Is there a complete gap above band 1 of an oblique lattice with plane group p1?

An atom in the infinite continuum has H = −∇² + V with

V = −0.6 sin x − 0.4 sin y + 0.5 sin(x − y).

The coordinates are the phases bᵢ·r of the cell's reciprocal basis, so ∇² = ∂x² + 0.5∂x∂y + 1.25∂y², with energies in units of ħ²b₁²/2m. Reciprocal vectors G = (h, j) have integer entries, and |G|² = h² + 0.5hj + 1.25j². Bound Δ = min E₂(k) − max E₁(k), over the whole Brillouin zone of the primitive cell. Γ is the point k = 0.

Bounds are rounded outwards (lower ones down, upper ones up), and squared distances are rounded up. Percentages and bounds on Δ come from the printed numbers, unless marked “before rounding” or “by slope”.

Term by term V ≥ −(0.6×1 + 0.4×1 + 0.5×1) = −1.5, and subdividing the cell proves V ≥ v = −1.31. Treated as separate oscillators (uncertified), the wells give Δ ≈ 1.1.

well at (in units of π) | per primitive cell | V | curvatures κ | quanta √(2κ) | lowest level
(0.37, 0.71) | 1 | −1.30 | 0.582, 1.13 | 1.08, 1.50 | −0.01

Symmetry and time reversal leave 1/2 of the zone, a polygon with corners (5/38, −10/19), (−5/38, 10/19), (23/38, −8/19), (15/38, 8/19) and (15/38, −11/19), where |k|² ≤ 35/76. Plane waves up to a cutoff give upper bounds. On the rest H(k) ≥ d(G) = (|G| − |k|max)² − 1.31. If every d exceeds 0.9, subtracting Σ V|G⟩⟨G|V/(d − 0.9) over them (Schur) gives a lower matrix, whose levels below 0.9 are lower bounds at every k. Where a coarse search puts the edges, the two matrices give:

G² up to | waves | least d | E₁ at (1/2, −1/2) | E₂ at (0, 1/2)
4 | 11 | (√4.25 − 0.679)² − 1.31 ≈ 0.6 | ≤ −0.099, no lower bound | ≤ 0.323, no lower bound
7 | 23 | (√8.75 − 0.679)² − 1.31 ≈ 3.9 | [−0.1463, −0.1451] | [0.30179, 0.30210]
17 | 51 | (√18.25 − 0.679)² − 1.31 ≈ 11.6 | [−0.145745, −0.145744] | [0.301924, 0.301926]

With 51 waves, the symmetry points and corners show that Δ ≤ 0.302 + 0.146 = 0.448:

k | levels for V = 0 | E₁ | E₂
Γ | 0, 1 (×2) | [−0.296, −0.295] | [0.756, 0.757]
(1/2, 0) | 1/4 (×2) | [−0.236, −0.235] | [0.364, 0.365]
(0, 1/2) | 5/16 (×2) | [−0.174, −0.173] | [0.301, 0.302]
(1/2, −1/2) | 7/16 (×2) | [−0.146, −0.145] | [0.400, 0.401]
(5/38, −10/19) | 0.33 (×2) | [−0.169, −0.168] | [0.311, 0.312]
(23/38, −8/19) | 0.46 (×3) | [−0.152, −0.151] | [0.378, 0.379]

In between, use that H(k) − |k|² is affine in k. Cut the domain into six cells and freeze the lowest state of each centre. Its energy is at least E₁ and convex in k, so the corners prove E₁ ≤ 0.015:

corners | top Ritz value there
(0, 0), (−5/38, 10/19), (15/38, 8/19) | −0.196, −0.077, −0.012
(5/38, −10/19), (0, 0), (5/19, −1/19) | −0.031, −0.274, −0.240
(5/38, −10/19), (23/38, −8/19), (5/19, −1/19) | −0.053, −0.055, −0.200
(5/38, −10/19), (23/38, −8/19), (15/38, −11/19) | −0.101, −0.067, −0.139
(5/19, −1/19), (0, 0), (15/38, 8/19) | −0.253, −0.244, 0.015
(5/19, −1/19), (23/38, −8/19), (15/38, 8/19) | −0.228, −0.021, −0.006

For E₂, cut the domain afresh, and in each cell add to the lower matrix a large multiple of the projector on the centre's lowest state. That has rank one, so the least eigenvalue μ is still at most E₂. For any point c, μ − |k − c|² is concave in k, so its least value at the corners bounds the whole cell. With rounded entries this gives E₂ ≥ 0.072:

corners | μ there | c | squared distance to c | least difference
(0, 0), (−5/38, 10/19), (15/38, 8/19) | 0.705, 0.258, 0.305 | (0.08, 0.48) | 0.314, 0.043, 0.095 | 0.210
(5/38, −10/19), (0, 0), (5/19, −1/19) | 0.193, 0.756, 0.493 | (0.14, −0.51) | 0.001, 0.310, 0.305 | 0.188
(5/38, −10/19), (23/38, −8/19), (5/19, −1/19) | 0.232, 0.352, 0.507 | (0.26, −0.5) | 0.020, 0.141, 0.251 | 0.211
(5/38, −10/19), (23/38, −8/19), (15/38, −11/19) | 0.299, 0.360, 0.368 | (0.31, −0.49) | 0.037, 0.104, 0.014 | 0.256
(5/19, −1/19), (0, 0), (15/38, 8/19) | 0.508, 0.716, 0.260 | (0.38, 0.36) | 0.251, 0.375, 0.006 | 0.254
(5/19, −1/19), (23/38, −8/19), (15/38, 8/19) | 0.473, 0.298, 0.273 | (0.5, 0.01) | 0.069, 0.221, 0.201 | 0.072

Conversely, E₁ ≥ −0.1457446 at (1/2, −1/2) and E₂ ≤ 0.3019251 at (0, 1/2), so Δ ≤ 0.4476697. The slack is the distance to that, as a share of its size. Now bisect the worst cell repeatedly, each half keeping its parent's bound if that is better. Here the corner values and distances aren't rounded. For comparison, the last column uses only that √(E + 1.31) has slope at most 1 in k, with at least as many cells.

cells | max E₁ ≤ | min E₂ ≥ | Δ ≥ | slack | time | Δ ≥, by slope
3 + 3 | 0.119 | −0.171 | −0.290 | 165% | 19 ms | −2.746
6 + 6 | 0.015 | 0.075 | 0.060 | 87% | 49 ms | −1.644
24 + 24 | −0.096 | 0.284 | 0.380 | 15% | 0.2 s | −0.418
100 + 100 | −0.14534 | 0.30192 | 0.44726 | 0.092% | 1.2 s | 0.125
400 + 100 | −0.1457441 | 0.3019235 | 0.4476676 | 0.00047% | 2.4 s | 0.341

So 0.4476676 ≤ Δ ≤ 0.4476697, and the gap is complete. Before rounding, the cutoff's uncertainty in the two levels behind the upper bound makes up 34% of this interval. Discarding the cells whose bounds rule them out puts the maximum within 0.006 of (1/2, −1/2) and the minimum within 0.0054 of (0, 1/2), up to symmetry, so the gap is indirect. The oscillator estimate is about 2.5 times the gap.

The same proof at other depths gives:

V scaled by | max E₁ | min E₂ | Δ
0.25 | [0.342, 0.343] | [0.312, 0.313] | [−0.031, −0.029]
0.5 | [0.198, 0.200] | [0.347, 0.349] | [0.147, 0.151]
0.75 | [0.033, 0.035] | [0.332, 0.333] | [0.297, 0.300]
1 | [−0.1457446, −0.1457441] | [0.3019235, 0.3019251] | [0.4476676, 0.4476697]

The gap opens between 0.25 and 0.5 times this depth.